Proving Temple's hypothesis for ¹Σ⁺, ³Σ⁺ and ³Π in Li₂⁴⁺ beside two charges −1 (line, R = 0.8 bohr)

Two electrons move in the continuum around fixed point charges: Li(1), Li(2), X(1) and X(2) lie on a line in that order, with spacing R, where R = 0.8. In atomic units Ĥ = h₁ + h₂ + 1/r₁₂, with h = −∇²/2 − 3/r_Li(1) − 3/r_Li(2) + 1/r_X(1) + 1/r_X(2). Energies omit the Coulomb energy among the centres, −3/0.8 + 1/0.8 + 9/0.8 − 2·3/1.6 − 3/2.4 = 3.75. The point group is C∞v, of whose rotations about the z axis only multiples of 45° are used to sort the states. In each of the sectors ¹Σ⁺ (totally symmetric), ³Σ⁺ and ³Π (transforming like x), the levels are E₀ ≤ E₁ ≤ …, with each multiplet counted once. How much repulsion must a bound on E₁ keep for Temple's inequality to bound E₀?

Bounds are rounded outwards (lower ones and ρ down, upper ones up). Gaps and widths come from the printed numbers, and the gaps are rounded up.

For a normalized ψ of K symmetrized correlated Gaussians, λ = ⟨Ĥ⟩ is an upper bound and r = (Ĥ − λ)ψ is the residual. If λ < ρ ≤ E₁, then (Ĥ − E₀)(Ĥ − ρ) ≥ 0, which gives Temple's E₀ ≥ λ − ‖r‖²/(ρ − λ). Even with half its kinetic energy, h is certified to stay above −13.4. So with T the electrons' kinetic energy and any s > 0, Ĥ + c ≥ (T + s)/2 for c = 26.8 + s/2. Dividing the product by Ĥ + c discounts the residual's short wavelengths, and gives the weighted bound E₀ ≥ λ − μ(ρ + c)/(ρ − λ) for a certified μ ≥ 2⟨r|(T + s)⁻¹|r⟩. Both norms are rounded up far enough to cover the rounding of λ.

The states of h below −0.89 are counted by the eigenvalues above 1 of its Birman–Schwinger kernel. Expanding that in 2024 Sturmians, with a bound on the rest, shows that eigenvalue number 14 is at most 0.969, so there are only 13: 5×σ + 3×π + δ. Gaussian orbitals |i⟩ approximate those, and 4×σ + 3×π + δ more, marked °, allow for correlation. Bounds on their residuals prove h ≥ Σ eᵢ|i⟩⟨i| − 0.89(1 − P), where P projects on all 25. These are the main ones used below, with their radius about the centre of |charge|, their mean inverse distance from each kind of centre (which shows where they sit) and their e:

orbital | √⟨r²⟩ | ⟨1/r_Li(1)⟩ | ⟨1/r_Li(2)⟩ | ⟨1/r_X(1)⟩ | ⟨1/r_X(2)⟩ | e
1σ | 0.752 | 2.57 | 2.05 | 0.81 | 0.48 | −7.781
2σ | 0.846 | 1.99 | 2.40 | 0.97 | 0.53 | −4.687
1π | 1.32 | 1.08 | 0.98 | 0.64 | 0.44 | −2.576
3σ | 1.91 | 0.96 | 0.67 | 0.49 | 0.37 | −2.101
4σ | 2.3 | 0.65 | 0.71 | 0.47 | 0.35 | −1.404
2π | 2.8 | 0.54 | 0.53 | 0.41 | 0.31 | −1.132
3π | 2.8 | 0.50 | 0.47 | 0.43 | 0.37 | −0.962
5σ | 3.7 | 0.46 | 0.37 | 0.31 | 0.25 | −0.944
6σ° | 1.5 | 1.45 | 0.90 | 0.58 | 0.41 | −0.534
7σ° | 1.2 | 1.55 | 3.19 | 0.93 | 0.54 | 0.116
8σ° | 1.9 | 2.37 | 1.06 | 0.58 | 0.39 | 0.397
9σ° | 0.81 | 2.55 | 2.96 | 0.98 | 0.53 | 3.553
6π° | 1.1 | 2.34 | 1.23 | 0.66 | 0.44 | 4.076

Without repulsion a configuration has its bare energy, the sum of its e. A state with an electron outside P is only known to lie above −7.781 − 0.89 = −8.671, a ceiling on every bound from these orbitals. Bazley's projection restores part of the repulsion: by Cauchy–Schwarz, 1/r₁₂ is at least the operator that is (Q r₁₂ Q)⁻¹ on a set Q of configurations and 0 elsewhere, so that replacement lowers every level. A bound is set either by an eigenvalue of the matrix inside Q or by something left outside. Q starts from the lowest two configurations. Each later step adds the lowest one outside if that holds the bound down, and otherwise the one that gains most at that step. The first few give a certificate: with their bare energies D on a diagonal and a rounded matrix M ≥ Q r₁₂ Q, completing squares in D + M⁻¹ − x leaves as many negative ones as there are eigenvalues below x. That is done with the exact M⁻¹ and shown rounded, without terms under 0.0005, and rounding M and x can leave it a little below the table's row for the same configurations. The conclusions use each table's last row, and not these short certificates. Each table also shows how far below λ the two bounds on E₀ fall with that ρ, rounded up.

¹Σ⁺ has 9·10/2 (σ⊗σ) + 6·7/2 (π⊗π) + 2·3/2 (δ⊗δ) = 69 configurations. With K = 256 (50 s), λ = −13.8456149, ‖r‖² = 0.450, s = 5, c = 29.3 and μ = 5.01×10⁻⁶.

added to Q | its bare energy | ρ set by | ρ | ρ − λ | Temple gap | weighted gap
nothing |  | 1σ 2σ | −12.468 | 1.3776149 | 0.327 | 0.0000613
(1σ)² | −7.781 − 7.781 = −15.562 | 1σ 2σ | −12.468 | 1.3776149 | 0.327 | 0.0000613
1σ 2σ | −7.781 − 4.687 = −12.468 | Q's matrix | −10.996 | 2.8496149 | 0.158 | 0.0000322
1σ 7σ° | −7.781 + 0.116 = −7.665 | Q's matrix | −10.953 | 2.8926149 | 0.156 | 0.0000318
1σ 4σ | −7.781 − 1.404 = −9.185 | Q's matrix | −10.924 | 2.9216149 | 0.155 | 0.0000316
2σ 9σ° | −4.687 + 3.553 = −1.134 | Q's matrix | −10.901 | 2.9446149 | 0.153 | 0.0000314
2σ 6σ° | −4.687 − 0.534 = −5.221 | Q's matrix | −10.885 | 2.9606149 | 0.152 | 0.0000312
all 69 |  | Q's matrix | −10.753 | 3.0926149 | 0.146 | 0.0000301

Dropping the repulsion already gives ρ > λ. For the first three, with x = −10.957:

rows of M | rows of M⁻¹, to four decimals | diagonal of D + M⁻¹ − x
0.724  −0.026  0.045 | 1.3858  0.0404  −0.0506 | −3.2192
−0.026  0.682  −0.167 | 0.0404  1.5241  0.2299 | 0.0131
0.045  −0.167  1.099 | −0.0506  0.2299  0.9469 | 4.2389

The quadratic form is about 4.239(v₃ − 0.012v₁ + 0.054v₂)² − 3.220(v₁ − 0.013v₂)² + 0.0012v₂². Outside Q nothing is below 1σ 3σ at −9.882, so E₁ ≥ −10.957, against the table's −10.953.

³Σ⁺ has 9·8/2 (σ⊗σ) + 6·5/2 (π⊗π) + 2·1/2 (δ⊗δ) = 52 configurations. With K = 256 (46 s), λ = −11.374923, ‖r‖² = 0.524, s = 5, c = 29.3 and μ = 1.79×10⁻⁵.

added to Q | its bare energy | ρ set by | ρ | ρ − λ | Temple gap | weighted gap
nothing |  | 1σ 3σ | −9.882 | 1.492923 | 0.351 | 0.000233
1σ 2σ | −7.781 − 4.687 = −12.468 | 1σ 3σ | −9.882 | 1.492923 | 0.351 | 0.000233
1σ 3σ | −7.781 − 2.101 = −9.882 | Q's matrix | −9.282 | 2.092923 | 0.251 | 0.000172
1σ 8σ° | −7.781 + 0.397 = −7.384 | Q's matrix | −9.267 | 2.107923 | 0.249 | 0.000171
1σ 5σ | −7.781 − 0.944 = −8.725 | Q's matrix | −9.246 | 2.128923 | 0.247 | 0.000169
1π 6π° | −2.576 + 4.076 = 1.500 | Q's matrix | −9.243 | 2.131923 | 0.246 | 0.000169
2σ 4σ | −4.687 − 1.404 = −6.091 | Q's matrix | −9.240 | 2.134923 | 0.246 | 0.000169
all 52 |  | Q's matrix | −9.225 | 2.149923 | 0.244 | 0.000168

Dropping the repulsion already gives ρ > λ. For the first three, with x = −9.267:

rows of M | rows of M⁻¹, to four decimals | diagonal of D + M⁻¹ − x
1.028  −0.059  −0.022 | 0.9755  0.0383  0.0233 | −2.2255
−0.059  1.671  −0.280 | 0.0383  0.6210  0.1262 | 0.0060
−0.022  −0.280  1.384 | 0.0233  0.1262  0.7485 | 2.6315

The quadratic form is about 2.631(v₃ + 0.009v₁ + 0.048v₂)² − 2.226(v₁ − 0.017v₂)² + 0.0005v₂². Outside Q nothing is below 1σ 4σ at −9.185, so E₁ ≥ −9.267.

³Π has 9·6 (σ⊗π) + 6·2 (π⊗δ) = 66 configurations. With K = 256 (88 s), λ = −9.474220, ‖r‖² = 0.405, s = 10, c = 31.8 and μ = 1.95×10⁻⁵. This ψ also reaches ³Φ, which Bazley's bound puts above −8.671.

added to Q | its bare energy | ρ set by | ρ | ρ − λ | Temple gap | weighted gap
nothing |  | 1σ 2π | −8.913 | 0.561220 | 0.722 | 0.000796
1σ 1π | −7.781 − 2.576 = −10.357 | 1σ 2π | −8.913 | 0.561220 | 0.722 | 0.000796
1σ 2π | −7.781 − 1.132 = −8.913 | 1σ 3π | −8.743 | 0.731220 | 0.554 | 0.000615
1σ 3π | −7.781 − 0.962 = −8.743 | ceiling | −8.671 | 0.803220 | 0.505 | 0.000562

Dropping the repulsion already gives ρ > λ. For the first three, with x = −8.494:

rows of M | rows of M⁻¹, to four decimals | diagonal of D + M⁻¹ − x
1.275  −0.228  0.215 | 0.8062  0.0688  −0.0567 | −1.0568
−0.228  2.400  −0.330 | 0.0688  0.4298  0.0478 | 0.0108
0.215  −0.330  2.656 | −0.0567  0.0478  0.3870 | 0.1380

The quadratic form is about −1.057(v₁ − 0.065v₂ + 0.054v₃)² + 0.141(v₃ + 0.313v₂)² + 0.0014v₂². Outside Q nothing is below the ceiling at −8.671, so E₁ ≥ −8.671.

Below, E₀ is enclosed by λ and the smallest gap. Separate Ritz calculations bound E₁ from above. The width of E₀'s enclosure is given relative to the ionization energy (the ion's ground energy, from a separate trial function, less this level's upper bound: −7.780 + 13.845 = 6.065 for ¹Σ⁺, −7.780 + 11.374 = 3.594 for ³Σ⁺, −7.780 + 9.474 = 1.694 for ³Π).

sector | leading configurations of E₀ → E₁ (uncertified) | E₀ | width | E₁ | E₁ − E₀
¹Σ⁺ | (1σ)² (98%) → 1σ 2σ (97%) | [−13.8456450, −13.8456149] | 0.00050% | [−10.753, −10.613] | [3.092, 3.233]
³Σ⁺ | 1σ 2σ (over 99%) → 1σ 3σ (97%) | [−11.375091, −11.374923] | 0.0047% | [−9.225, −9.209] | [2.149, 2.167]
³Π | 1σ 1π (97%) → not identified | [−9.474782, −9.474220] | 0.033% | [−8.671, −8.415] | [0.803, 1.060]

The second Ritz value of ψ's Gaussians, −10.608 in ¹Σ⁺, −9.200 in ³Σ⁺ and −8.412 in ³Π, is above E₁ and would be a false ρ. The lowest triplet is ³Σ⁺, as the same methods give ³Π ≥ −9.474782 and at least −8.671 in every other sector.